Bottom of the lowest band, from local energies, in an orthorhombic lattice with space group Pnma

A particle in the infinite continuum has H = −∇² + V, where

V = C₁ + 1.5 C₂ + 2 C₃
C₁ = cos x cos z
C₂ = sin y sin z
C₃ = sin x sin y cos z

The coordinates are the phases bᵢ·r of the cell's reciprocal basis, so ∇² = ∂x² + 1.5∂y² + 2∂z², with energies in units of ħ²b₁²/2m. Reciprocal vectors G = (h, j, l) have integer entries, and |G|² = h² + 1.5j² + 2l². Bound the least energy E₀, which is measured from V's mean.

Bounds are rounded outwards (lower ones down, upper ones up). Percentages come from the printed numbers.

Term by term V ≥ −(1×1 + 1.5×1 + 2×1) = −4.5, and subdividing the cell proves V ≥ v = −2.7. To improve on E₀ ≥ −2.7, write H = (∇ + ∇S)†·(∇ + ∇S) + ε, with S real and periodic. Here ε = V + ∇²S − |∇S|² is the local energy of exp(−S). The first term is nonnegative and annihilates exp(−S), so min ε ≤ E₀ ≤ max ε (Barta).

Build S from C₁, C₂ and C₃. Each symmetrized wave C below has −∇²C = tC, so its coefficient in ∇Cᵢ·∇Cⱼ is that in CᵢCⱼ times (tᵢ + tⱼ − t)/2.

wave | t | size at most
C₁ | 3 | 1
C₂ | 3.5 | 1
C₃ | 4.5 | 1
C₄ = cos 2x | 4 | 1
C₅ = sin 2x sin y | 5.5 | 1
C₆ = cos 2y | 6 | 1
C₇ = cos 2z | 8 | 1
C₈ = sin x sin 2z | 9 | 1
C₉ = cos 2x cos 2y | 10 | 1
C₁₀ = cos x sin y sin 2z | 10.5 | 1
C₁₁ = cos 2x cos 2z | 12 | 1
C₁₂ = sin 2x sin y cos 2z | 13.5 | 1
C₁₃ = cos 2y cos 2z | 14 | 1
C₁₄ = sin x cos 2y sin 2z | 15 | 1
C₁₅ = cos 2x cos 2y cos 2z | 18 | 1

C₁² = 1/4 + (1/4) C₄ + (1/4) C₇ + (1/4) C₁₁, so |∇C₁|² = 3/4 + (1/4) C₄ − (1/4) C₇ − (3/4) C₁₁
C₁C₂ = (1/2) C₁₀, so ∇C₁·∇C₂ = −C₁₀
C₁C₃ = (1/4) C₅ + (1/4) C₁₂, so ∇C₁·∇C₃ = (1/4) C₅ − (3/4) C₁₂
C₂² = 1/4 − (1/4) C₆ − (1/4) C₇ + (1/4) C₁₃, so |∇C₂|² = 7/8 − (1/8) C₆ + (1/8) C₇ − (7/8) C₁₃
C₂C₃ = (1/4) C₈ − (1/4) C₁₄, so ∇C₂·∇C₃ = −(1/8) C₈ + (7/8) C₁₄
C₃² = 1/8 − (1/8) C₄ − (1/8) C₆ + (1/8) C₇ + (1/8) C₉ − (1/8) C₁₁ − (1/8) C₁₃ + (1/8) C₁₅, so |∇C₃|² = 9/16 − (5/16) C₄ − (3/16) C₆ + (1/16) C₇ − (1/16) C₉ + (3/16) C₁₁ + (5/16) C₁₃ − (9/16) C₁₅

For S = s₁C₁ + s₂C₂ + s₃C₃, ε has mean −0.75 s₁² − 0.875 s₂² − 0.5625 s₃², and its terms include C₁ times 1 − 3 s₁, C₂ times 1.5 − 3.5 s₂ and C₃ times 2 − 4.5 s₃.

The coefficients 1/3, 3/7 and 4/9 would make ∇²S cancel V. Tuned for a term-by-term estimate, S = 0.33 C₁ + 0.42 C₂ + 0.44 C₃ gives
ε = −0.344925 + 0.01 C₁ + 0.03 C₂ + 0.02 C₃ + 0.033275 C₄ − 0.0726 C₅ + 0.05835 C₆ − 0.006925 C₇ + 0.0462 C₈ + 0.0121 C₉ + 0.2772 C₁₀ + 0.045375 C₁₁ + 0.2178 C₁₂ + 0.09385 C₁₃ − 0.3234 C₁₄ + 0.1089 C₁₅.
The waves add up to at most 1.3560 in size, so E₀ ≥ −1.701.

Tuned for the true minimum, S = 0.23 C₁ + 0.33 C₂ + 0.37 C₃ gives
ε = −0.21196875 + 0.31 C₁ + 0.345 C₂ + 0.335 C₃ + 0.02955625 C₄ − 0.04255 C₅ + 0.03928125 C₆ − 0.00894375 C₇ + 0.030525 C₈ + 0.00855625 C₉ + 0.1518 C₁₀ + 0.01400625 C₁₁ + 0.12765 C₁₂ + 0.05250625 C₁₃ − 0.213675 C₁₄ + 0.07700625 C₁₅.
At (0, π/2, π), ε ≈ −0.665, and subdivision proves −0.736 ≤ ε ≤ 0.57 everywhere.

Since min ε is concave in S, it can be maximized numerically, and then proved by subdivision. The listed waves join S in order of their terms' sizes in the last ε above. The shortfall is measured from the upper end of −0.3408 ≤ E₀ ≤ −0.3407, which Ritz's method and a Schur complement give in 597 fully symmetric functions (the ground state is positive, so it has that symmetry).

waves in S | rounded coefficients of C₁, C₂, C₃ | E₀ ≥ | relative shortfall | time
C₁, C₂ and C₃ | 0.24, 0.33, 0.37 | −0.736 | 116% | 89 ms
+ C₁₀, C₁₄ | 0.29, 0.39, 0.41 | −0.576 | 69% | 0.3 s
+ C₁₂, C₁₃, C₁₅ | 0.28, 0.40, 0.43 | −0.517 | 52% | 0.3 s
+ C₄, C₅, C₆, C₇, C₈, C₉, C₁₁ | 0.31, 0.40, 0.43 | −0.402 | 18% | 3.3 s
+ 15 more from the previous row's ε | 0.32, 0.41, 0.44 | −0.359 | 5.4% | 1.2 s

Second-order perturbation theory gives −1²×(1/4)/3 − 1.5²×(1/4)/3.5 − 2²×(1/8)/4.5 ≈ −0.35516, which is provably too low, by about 4.2% of |E₀|.

Scale V by λ, and compare the first row's bound and relative shortfall with those of the Schur complement on the 5 functions of least t, which lowers λV among the rest to a floor proved afresh for each λ. Barta's bounds use the unrounded coefficients.

λ | E₀ at most | floor of λV | rounded coefficients in S | Barta | Schur
0.25 | −0.0221348 | −0.674 | 0.078, 0.10, 0.11 | −0.0596 (169%) | −0.0221421 (0.033%)
1 | −0.3407 | −2.7 | 0.24, 0.33, 0.37 | −0.736 (116%) | −0.3493 (2.5%)
4 | −4.02 | −10.8 | 0.53, 0.81, 0.98 | −5.70 (42%) | −6.98 (74%)
16 | −28.2 | −43.1 | 1.1, 1.7, 2.2 | −31.6 (12%) | −45.6 (62%)

Barta's bound is the higher only at λ = 4 and 16.